The two lowest ³Pᵉ levels of Be²⁺, with all forces screened at κ = 0.3

Two electrons move in continuous space around a fixed nucleus of charge 4. In atomic units,
H = p₁²/2 + p₂²/2 − 4exp(−0.3r₁)/r₁ − 4exp(−0.3r₂)/r₂ + exp(−0.3r₁₂)/r₁₂.
The ³Pᵉ sector has L = 1, even parity and antisymmetry in the positions of 1 and 2. It has no s orbitals, so its continuum starts at E∞, the screened 2p energy of Be³⁺. Enclose its lowest levels E₁ ≤ E₂, relative to the binding energies Bₖ = E∞ − Eₖ, taking the bound on E₃ from a homotopy.

Bounds and the final ranges are rounded outwards (lower ends down, upper ends up). Gaps and shortfalls come from the printed numbers, unless stated otherwise.

The start. Dropping exp(−0.3r₁₂)/r₁₂ leaves H(0), two electrons in −4exp(−0.3r)/r. Counting nodes in interval arithmetic gives −0.99971803238 ≤ E∞ ≤ −0.99971803231. Every other orbital with l ≥ 1 lies above −0.13, and twice that exceeds E∞, so below E∞ one electron stays in 2p. Screening raises a level by between 0 and 1.2:
orbital | Coulomb | screened ≥ | Coulomb + 1.2
2p | −2.00000 | −0.99972 | −0.80000
3p | −0.88889 | −0.12687 | 0.31111
There is no 4p level below −0.0009.
Adding E∞, the lowest ³Pᵉ levels of H(0) are at least −1.99944 (2p²), −1.12659 (2p3p) and −1.00062 (all the rest).

The homotopy. H(t) = H(0) + t exp(−0.3r₁₂)/r₁₂ increases with t, so E₃ ≥ −1.00062, which is H(0)'s bound, holds at t = 1 too, with no intermediate step.

Temple and Lehmann. Take the bound on E₃ as ρ = −1.00062. No level lies between E₂ and ρ, so (H − E₂)(H + 1.00062) ≥ 0. Any ψ with ⟨H⟩ < −1.00062 and variance σ² then gives E₂ ≥ ⟨H⟩ − σ²/(−1.00062 − ⟨H⟩). Temple's bound uses the second Rayleigh–Ritz function, and Lehmann's the function that maximizes the right-hand side, among
ψ = AP(Ω) exp(−2r₁ − 0.77r₂) + AP(Ω − 2) exp(−3r₁ − 3r₂) − (1 ↔ 2),
where wⱼ = xⱼ + iyⱼ, A = w₁z₂ − z₁w₂, and each P(n) is any polynomial of degree n in r₁, r₂, r₁₂ (absent for n < 0). The table gives the Ritz upper bound, that function's variance, the two lower bounds, and the gap from Lehmann to Ritz.
Ω | terms | Ritz | σ² | Temple | Lehmann | gap/B₂ | seconds
1 | 4 | −1.02063 | 0.01378 | −1.71 | −1.48 | 16 | 0.03
2 | 11 | −1.02358 | 0.00866 | −1.41 | −1.23 | 7.3 | 0.1
3 | 23 | −1.02759 | 8.21e-4 | −1.059 | −1.047 | 0.69 | 0.2
4 | 42 | −1.02781 | 2.38e-4 | −1.0366 | −1.0304 | 0.092 | 0.3
5 | 69 | −1.02789 | 4.22e-5 | −1.0295 | −1.02819 | 0.011 | 0.7
6 | 106 | −1.027903 | 8.43e-6 | −1.02822 | −1.027934 | 0.0011 | 1
7 | 154 | −1.0279058 | 2.04e-6 | −1.027981 | −1.0279109 | 1.8e-4 | 3
Interval arithmetic certifies −1.0279109 ≤ E₂ ≤ −1.0279058, and the upper bound gives the scale B₂ ≈ 0.02819.

A certificate of 9 terms:
ψ = (1 − 0.62r₂ + 0.082r₂² − 0.013r₁² − 0.0039r₂r₁₂ − 0.0075r₂³ − 0.0013r₁²r₂²) A exp(−2r₁ − 0.77r₂) + (0.78 + 1.7r₂r₁₂) A exp(−3r₁ − 3r₂) − (1 ↔ 2)
has ⟨H⟩ ≈ −1.0273 and σ² ≈ 7.44e-4. Subtracting 7.44e-4/0.02668 gives E₂ ≥ −1.056, which is 1.0 B₂ short of the upper bound. Refitting without each term in turn, with unrounded coefficients, multiplies the shortfall by 15, 8.0, 2.2, 1.5, 1.3, 2.1, 3.1, 3.3, 5.6.

What mattered for E₂. With the space at Ω = 6 restricted in one way at a time, the unrounded bounds lie this far from the unrounded Ritz value at Ω = 7, in units of B₂:
restriction | terms | Ritz above | Lehmann below
full space | 106 | 8.5e-5 | 9.9e-4
without exp(−3r₁ − 3r₂) | 84 | 4.5e-4 | 0.067
no r₁₂ in P | 37 | 0.025 | 3.1
even powers of r₁₂ in P | 64 | 9.5e-4 | 0.65
P linear in r₁₂ | 64 | 4.8e-4 | 0.11
P quadratic in r₁₂ | 83 | 9.3e-5 | 0.0043

Level 1. The lower bound on E₂, rounded down, now serves as ρ = −1.028, with
ψ = AP(Ω) exp(−2r₁ − 2r₂) + AP(Ω − 2) exp(−4.4r₁ − 4.4r₂) − (1 ↔ 2).
Ω | terms | Ritz | σ² | Temple | Lehmann | gap/B₁ | seconds
0 | 1 | −1.56 | 0.144 | −1.84 | −1.84 | 0.44 | 0.01
1 | 3 | −1.6315 | 0.0367 | −1.693 | −1.661 | 0.046 | 0.03
2 | 8 | −1.6414 | 0.00319 | −1.6467 | −1.6428 | 0.0022 | 0.08
3 | 16 | −1.641917 | 4.39e-4 | −1.64264 | −1.64212 | 3.2e-4 | 0.2
5 | 47 | −1.64197376 | 5.08e-6 | −1.6419821 | −1.6419766 | 4.4e-6 | 0.4
7 | 104 | −1.6419740219 | 3.11e-8 | −1.641974073 | −1.641974047 | 3.9e-8 | 1
So −1.641974047 ≤ E₁ ≤ −1.6419740219, and the upper bound gives the scale B₁ ≈ 0.6423.

A certificate of 8 terms:
ψ = (1 + 0.62r₂ + 0.28r₁₂ − 0.2r₁r₂ − 0.036r₁₂² + 0.095r₂³ + 0.051r₁r₂r₁₂) A exp(−2r₁ − 2r₂) + (2r₂) A exp(−4.4r₁ − 4.4r₂) − (1 ↔ 2)
has ⟨H⟩ ≈ −1.641872 and σ² ≈ 5.67e-4. Subtracting 5.67e-4/0.613872 gives E₁ ≥ −1.64280, which is 0.0013 B₁ short of the upper bound. Refitted without each term in turn, the shortfall grows by factors of 15, 3.5, 20, 3.2, 2.9, 7.2, 3.7, 1.7.

Uncertified moments of three trial functions for E₁, where a cusp is the mean logarithmic slope of ψ/A at contact:
function | Ritz, Ω = 2 | Lehmann, Ω = 2 | Ritz, Ω = 7
⟨r₁⟩ = ⟨r₂⟩ | 1.461 | 1.435 | 1.469
⟨r₁₂⟩ | 2.160 | 2.118 | 2.174
⟨1/r₁₂⟩ | 0.5475 | 0.5568 | 0.5457
cusp in r₁ (Kato's value: −2) | −2.000 | −2.005 | −2.000
cusp in r₁₂ (Kato's value: 0.25) | 0.188 | 0.214 | 0.249

What follows. One unit of energy is about 27.211 eV, and the approximate values come from the lower ends. The last 2 columns show how far each lower bound falls short of the best upper one, divided by that level's scale.
k | Bₖ | ≈ Bₖ in eV | H(0) | Lehmann
1 | 0.6422559895 to 0.6422560147 | 17.5 | 0.56 | 3.9e-8
2 | 0.0281877 to 0.0281929 | 0.767 | 3.5 | 1.8e-4
Any third ³Pᵉ level is bound by at most 0.00091.